The curvature of the energy in N for the spin-1/2 XXZ model on a cube

The bonds ⟨ij⟩ are 1–2, 1–4, 1–5, 2–3, 2–6, 3–4, 3–7, 4–8, 5–6, 5–8, 6–7, 7–8. H = Σ J [SᵢˣSⱼˣ + SᵢʸSⱼʸ + Δ SᵢᶻSⱼᶻ], in the sector whose total Sᶻ is N below its maximum. With E(N) the lowest eigenvalue, is G = E(N + 1) + E(N − 1) − 2E(N) positive?
  (a) N = 4; J = 4; Δ = 0
  (b) N = 4; J = 4; Δ = 2

Bounds are rounded outwards (lower ones down, upper ones up). Percentages come from the rounded numbers as printed.

(a) Take N = 3. Turn sites 1, 3, 6 and 8 by π about z, which reverses the sign of the transverse terms (Marshall). No off-diagonal element is positive, so by Perron–Frobenius some ground state is nonnegative and has every symmetry. Up to the site permutations (1 2 3 7 8 5)(4 6), (1 3)(5 7) and (1 6)(4 7), the amplitudes (with their weights) are ψ₁ on ↓↓↓↑↑↑↑↑ (24), ψ₂ on ↓↓↑↑↑↑↓↑ (24), ψ₃ on ↓↑↓↑↑↓↑↑ (8). The weight w counts the configurations that share an amplitude. H is symmetric for the squared norm Σ wψ², and ⟨H⟩ = Σ wψ(Hψ)/Σ wψ². On the amplitudes, H acts as
  (Hψ)₁ = −4ψ₁ − 4ψ₂ − 2ψ₃
  (Hψ)₂ = −4ψ₁ − 6ψ₂ − 4ψ₃
  (Hψ)₃ = −6ψ₁ − 12ψ₂
For any positive ψ, the lowest level is a weighted average of the entry-by-entry ratios Hψ/ψ, as the overlap of ψ with that nonnegative ground state shows. So the least ratio is a lower bound (Barta), while ⟨H⟩ is an upper bound. ψ = (21, 31, 37) gives Hψ = (−282, −418, −498), with ratios of about −13.43, −13.48, −13.46. The least gives E(3) ≥ −418/31 ≥ −13.4839, and ⟨H⟩ = (−142128 − 310992 − 147408)/(10584 + 23064 + 10952) ≤ −13.4647.

Take N = 4. The amplitudes (with their weights) are ψ₁ on ↓↓↓↓↑↑↑↑ (6), ψ₂ on ↓↓↓↑↓↑↑↑ (24), ψ₃ on ↓↓↓↑↑↓↑↑ (8), ψ₄ on ↓↓↓↑↑↑↑↓ (24), ψ₅ on ↓↓↑↑↑↑↓↓ (6), ψ₆ on ↓↑↓↑↑↓↑↓ (2). Now
  (Hψ)₁ = −8ψ₄
  (Hψ)₂ = −4ψ₃ − 8ψ₄
  (Hψ)₃ = −12ψ₂
  (Hψ)₄ = −2ψ₁ − 8ψ₂ − 4ψ₅ − 2ψ₆
  (Hψ)₅ = −16ψ₄
  (Hψ)₆ = −24ψ₄
ψ = (6, 8, 7, 11, 12, 18) gives Hψ = (−88, −116, −96, −160, −176, −264), with ratios of about −14.67, −14.5, −13.71, −14.55, −14.67, −14.67. The least gives E(4) ≥ −44/3 ≥ −14.6667, and ⟨H⟩ = (−3168 − 22272 − 5376 − 42240 − 12672 − 9504)/(216 + 1536 + 392 + 2904 + 864 + 648) = −2976/205 ≤ −14.5170.

Take N = 5. The amplitudes (with their weights) are ψ₁ on ↓↓↓↓↓↑↑↑ (24), ψ₂ on ↓↓↓↑↓↑↓↑ (24), ψ₃ on ↓↓↓↑↑↓↑↓ (8). Now
  (Hψ)₁ = −4ψ₁ − 4ψ₂ − 2ψ₃
  (Hψ)₂ = −4ψ₁ − 6ψ₂ − 4ψ₃
  (Hψ)₃ = −6ψ₁ − 12ψ₂
ψ = (21, 31, 37) gives Hψ = (−282, −418, −498), with ratios of about −13.43, −13.48, −13.46. The least gives E(5) ≥ −418/31 ≥ −13.4839, and ⟨H⟩ = (−142128 − 310992 − 147408)/(10584 + 23064 + 10952) ≤ −13.4647.

Hence G ≥ −13.4839 − 13.4839 − 2·(−14.517) = 2.0662 and G ≤ −13.4647 − 13.4647 − 2·(−14.6667) = 2.404, a range of 16% of the uncertified numerical value 2.113. So G > 0, and at any chemical potential μ strictly between −1.0331 and 1.0331, E − μN is lower at N = 4 than at 3 or 5.

(b) Take N = 3. Up to the site permutations (1 2 3 7 8 5)(4 6), (1 3)(5 7) and (1 6)(4 7), the amplitudes (with their weights) are ψ₁ on ↓↓↓↑↑↑↑↑ (24), ψ₂ on ↓↓↑↑↑↑↓↑ (24), ψ₃ on ↓↑↓↑↑↓↑↑ (8). Now
  (Hψ)₁ = −4ψ₂ − 2ψ₃
  (Hψ)₂ = −4ψ₁ − 10ψ₂ − 4ψ₃
  (Hψ)₃ = −6ψ₁ − 12ψ₂ − 12ψ₃
ψ = (7, 17, 33) gives Hψ = (−134, −330, −642), with ratios of about −19.14, −19.41, −19.45. The least gives E(3) ≥ −214/11 ≥ −19.4546, and ⟨H⟩ = (−22512 − 134640 − 169488)/(1176 + 6936 + 8712) ≤ −19.4151.

Take N = 4. The amplitudes (with their weights) are ψ₁ on ↓↓↓↓↑↑↑↑ (6), ψ₂ on ↓↓↓↑↓↑↑↑ (24), ψ₃ on ↓↓↓↑↑↓↑↑ (8), ψ₄ on ↓↓↓↑↑↑↑↓ (24), ψ₅ on ↓↓↑↑↑↑↓↓ (6), ψ₆ on ↓↑↓↑↑↓↑↓ (2). Now
  (Hψ)₁ = 8ψ₁ − 8ψ₄
  (Hψ)₂ = −4ψ₃ − 8ψ₄
  (Hψ)₃ = −12ψ₂
  (Hψ)₄ = −2ψ₁ − 8ψ₂ − 8ψ₄ − 4ψ₅ − 2ψ₆
  (Hψ)₅ = −16ψ₄ − 8ψ₅
  (Hψ)₆ = −24ψ₄ − 24ψ₆
ψ = (2, 2, 1, 6, 5, 39) gives Hψ = (−32, −52, −24, −166, −136, −1080), with ratios of about −16, −26, −24, −27.67, −27.2, −27.69. The least gives E(4) ≥ −360/13 ≥ −27.6924, and ⟨H⟩ = (−384 − 2496 − 192 − 23904 − 4080 − 84240)/(24 + 96 + 8 + 864 + 150 + 3042) ≤ −27.5564.

Take N = 5. The amplitudes (with their weights) are ψ₁ on ↓↓↓↓↓↑↑↑ (24), ψ₂ on ↓↓↓↑↓↑↓↑ (24), ψ₃ on ↓↓↓↑↑↓↑↓ (8). Now
  (Hψ)₁ = −4ψ₂ − 2ψ₃
  (Hψ)₂ = −4ψ₁ − 10ψ₂ − 4ψ₃
  (Hψ)₃ = −6ψ₁ − 12ψ₂ − 12ψ₃
ψ = (7, 17, 33) gives Hψ = (−134, −330, −642), with ratios of about −19.14, −19.41, −19.45. The least gives E(5) ≥ −214/11 ≥ −19.4546, and ⟨H⟩ = (−22512 − 134640 − 169488)/(1176 + 6936 + 8712) ≤ −19.4151.

Hence G ≥ −19.4546 − 19.4546 − 2·(−27.5564) = 16.2036 and G ≤ −19.4151 − 19.4151 − 2·(−27.6924) = 16.5546, a range of 2.1% of the numerical value 16.338. So G > 0, and at any chemical potential μ strictly between −8.1018 and 8.1018, E − μN is lower at N = 4 than at 3 or 5.